Entropy of the four-colouring problem on a three-dimensional net with coordination 3, 4, 5 and 6

The infinite net has sites A, B, C and D in each cell (x,y,z). The bonds are A–B, A–B(0,−1,0), A–C, A–C(0,0,−1), B–D, B–D(1,0,0), B–D(0,0,−1), B–D(1,0,−1), C–D and their translates, where a bare letter means cell 0. Each site has one of the colours a, b, c, d, and δᵢⱼ is 1 for equal colours and 0 otherwise. The Boltzmann weight has a factor (1 − δᵢⱼ) for each bond. Z sums these weights on a box of N sites with free boundaries. Bound p = lim (ln Z)/N, the entropy per site.

Bounds are rounded outwards (lower ones down, upper ones up), and the gaps between them come from the printed numbers.

Give the states a, b, c, d independent probabilities (0, 0, 1/2, 1/2) on A and D; (1/2, 1/2, 0, 0) on B and C, which breaks no exclusion. No state has an entropy above p, so p ≥ 0.6931.

Order the sites by z, then y, then x, then letter, and write the weight as a product of one factor W per site, which depends on that site and on a few earlier ones, its shield. Summing over the last site turns its W into a number R(shield), and so on backwards, so each site multiplies Z by between min R and max R. Moving a positive factor from some sites in one W to their translates in another leaves p unchanged, and can make R more even. Each site is numbered 0, and its shield 1, 2, … is the first k of its list, but always includes those before the semicolon, with which it interacts.
A: B(0,−1,0), C(0,0,−1); D(1,0,−1), D(0,0,−1), B(−1,0,0), C(0,1,−1), D(−1,0,0), D(2,0,−1), D(1,−1,0)
B: A, D(1,0,−1), D(0,0,−1); B(−1,0,0), C(0,1,−1), D(2,0,−1), D(−1,0,0), D(1,1,−1), D(0,1,−1)
C: A; B, B(−1,0,0), D(−1,0,0), D(0,−1,0), D(1,−1,0), C(−1,0,0), C(0,−1,0), D(2,0,−1)
D: C, B, B(−1,0,0); D(−1,0,0), C(−1,0,0), D(0,−1,0), D(1,−1,0), D(2,0,−1), D(−2,0,0)
Shield states are listed up to permuting the colours. States that break an exclusion within the shield cannot occur, and are left out.

With nothing moved, only the sites that interact with site 0 matter.
A: W = (1 − δ₀₁)(1 − δ₀₂), so R(aa) = 3, R(ab) = 2.
B: W = (1 − δ₀₁)(1 − δ₀₂)(1 − δ₀₃), so R(aaa) = 3, R(aab) = R(aba) = R(abb) = 2, R(abc) = 1.
C: W = (1 − δ₀₁), and R = 3 always.
D: W = (1 − δ₀₁)(1 − δ₀₂)(1 − δ₀₃), so R(aaa) = 3, R(aab) = R(aba) = R(abb) = 2, R(abc) = 1.
Hence 2 × 1 × 3 × 1 ≤ e^(4p) ≤ 3 × 3 × 3 × 3, and 0.447 ≤ p ≤ 1.099.

At k = 2, move factors from 1,2 of D to 0,2 of C.
A: W = (1 − δ₀₁)(1 − δ₀₂), so R(aa) = 3, R(ab) = 2.
B: W = (1 − δ₀₁)(1 − δ₀₂)(1 − δ₀₃), so R(aaa) = 3, R(aab) = R(aba) = R(abb) = 2, R(abc) = 1.
C: With the exclusion already obeyed on 1–2, W = (1 − δ₀₁) · (3/2)^δ₀₂, and R = 3/2 + 2 = 7/2 always.
D: W = (1 − δ₀₁)(1 − δ₀₂)(1 − δ₀₃) · (2/3)^δ₁₂, so R(aaa) = R(aba) = R(abb) = 3×2/3 = 2, R(aab) = 2×2/3 = 4/3, R(abc) = 1.
Hence 2 × 1 × 7/2 × 1 ≤ e^(4p) ≤ 3 × 3 × 7/2 × 2, and 0.486 ≤ p ≤ 1.036.

Next, arbitrary moved factors are optimized for each side separately, the lower one by a local search, which tries breaking the symmetry only up to k = 6. The upper bound is then the Markov entropy decomposition, which replaces the entropy per site by that of a site given its shield. Gaps are relative to Δ ≈ 0.802, the midpoint of the best bounds.
k | shield states | p ≥ | p ≤ | gap/Δ | time
1 | 13 | 0.447 | 1.099 | 81% | 0.1 s
2 | 13 | 0.519 | 1.036 | 64% | 0.2 s
3 | 18 | 0.519 | 0.973 | 57% | 0.3 s
4 | 37 | 0.744 | 0.896 | 19% | 0.3 s
5 | 114 | 0.756 | 0.869 | 14% | 0.4 s
6 | 436 | 0.756 | 0.865 | 14% | 2 s
7 | 1,368 | 0.756 | 0.857 | 13% | 0.8 s
8 | 5,132 | 0.756 | 0.852 | 12% | 3 s
9 | 17,728 | 0.756 | 0.847 | 11% | 28 s

The table's lower bounds first beat the product state's at k = 4. The Bethe approximation, 0.7747, is not excluded by the bounds. At k = 6, the upper bound is 1.099 with nothing moved, no better with one-site factors, 0.878 with pairs and 0.865 with triples, as with all factors.